Frustrating spins 3/2 and 7/2 on a triangular bipyramid

Sites 1, 2, 3 have spin s = 7/2; sites 4, 5 have spin s = 3/2. H = Σ J Sᵢ·Sⱼ over 9 bonds:
J = 1 on 1–2, 1–3, 1–5, 2–4, 3–4
J = x on 1–4, 2–3, 2–5, 3–5
As x rises from 0, bound the first point x* at which the ground state's total spin changes.

Bounds are rounded outwards (lower ones down, upper ones up), and the intercepts and slopes of the states' lines are rounded up. Percentages come from the printed bounds.

Write H = A + xB. For x ≤ 0, Lieb–Mattis applies to the sublattices {1,4} and {2,3,5}, of spins 7/2 + 3/2 = 5 and 2×7/2 + 3/2 = 17/2, so S = 7/2. Let E be the lowest energy with S = 7/2, and F that of the other 13 sectors. Certified diagonalization (<0.1 s) gives, at x = 0:
S | multiplets | energy ≥ | slope ⟨B⟩ ≤
1/2 | 32 | −34.751 | 5.501
3/2 | 61 | −38.114 | 11.784
5/2 | 84 | −41.598 | 19.223
7/2 | 98 | −45.152 | 27.801
9/2 | 100 | −40.993 | 27.674
11/2 | 93 | −35.881 | 27.571
13/2 | 80 | −29.805 | 27.503
The 7 sectors left out have energy ≥ −22.758.

Split B into solvable pieces, with S(…) summing spins:
  0.5 S(2,3,5)² ≥ 0.5×(1/2)×(3/2) = 0.375
  S₁·S₄ ≥ −(3/2)×(7/2 + 1) = −6.75
Subtract the squares' s(s+1) terms, 1×15.75 + 0.5×3.75 = 17.625. So B ≥ 0.375 − 6.75 − 17.625 = −24. By Weyl, F ≥ −41.598 − 24x while E's state at x = 0 gives E ≤ −45.151 + 27.801x, so x* ≥ 3.553/51.801 ≥ 0.0685.

E and F are concave, so they lie above their chords and below their states' lines ⟨A⟩ + x⟨B⟩. The spin holds while one of E's lines is under F's chords, and has changed once one of F's lines is under E's chords. A coarse scan first finds the spin changed at x = 0.5, so start there.
x = 0.5: E ≥ −31.401 with line −44.784 + 26.769x, and F ≥ −32.33 (S = 3/2) with line −37.906 + 11.156x.
  −44.784 + 26.769x minus F's chord is −3.186 at 0 and 0.9305 at 0.5, so x* ≥ 0.5×3.186/4.1165 ≥ 0.386.
  S = 5/2's line from x = 0, −41.597 + 19.223x, minus E's chord is 3.555 at 0 and −0.5845 at 0.5, so x* ≤ 0.5×3.555/4.1395 ≤ 0.430.
x = 0.4: E ≥ −34.106 with line −45.01 + 27.262x, and F ≥ −33.995 (S = 5/2) with line −41.445 + 18.627x.
  [0, 0.4] is safe: at worst, at 0.4, −34.105 < −33.995.
  −45.01 + 27.262x minus F's chord is −0.1102 at 0.4 and 0.951 at 0.5, so x* ≥ 0.4 + 0.1×0.1102/1.0612 ≥ 0.4103.
  −41.445 + 18.627x minus E's chord is 0.1118 at 0.4 and −0.7305 at 0.5, so x* ≤ 0.4 + 0.1×0.1118/0.8423 ≤ 0.4133.
x = 0.415: E ≥ −33.6969 with line −44.9884 + 27.2086x, and F ≥ −33.716 (S = 5/2) with line −41.4243 + 18.5746x.
  −44.9884 + 27.2086x minus F's chord is −0.10996 at 0.4 and 0.019169 at 0.415, so x* ≥ 0.4 + 0.015×0.10996/0.129129 ≥ 0.4127.
  −41.4243 + 18.5746x minus E's chord is 0.11154 at 0.4 and −0.018941 at 0.415, so x* ≤ 0.4 + 0.015×0.11154/0.130481 ≤ 0.4129.

So 0.4127 ≤ x* ≤ 0.4129. The width is 0.048% of the lower end, and Weyl's bound reached 17% of that end. To first order in x, S = 5/2 would cross at (−41.598 + 45.152)/(27.801 − 19.223) ≈ 0.414. Classical spins start to cant near 0.403. Further diagonalization finds a ground state with S = 5/2 at x = 0.414; S = 3/2 at x = 0.5; S = 1/2 at x = 1, 1.5 and 2; S = 3/2 at x = 3, 5 and 10.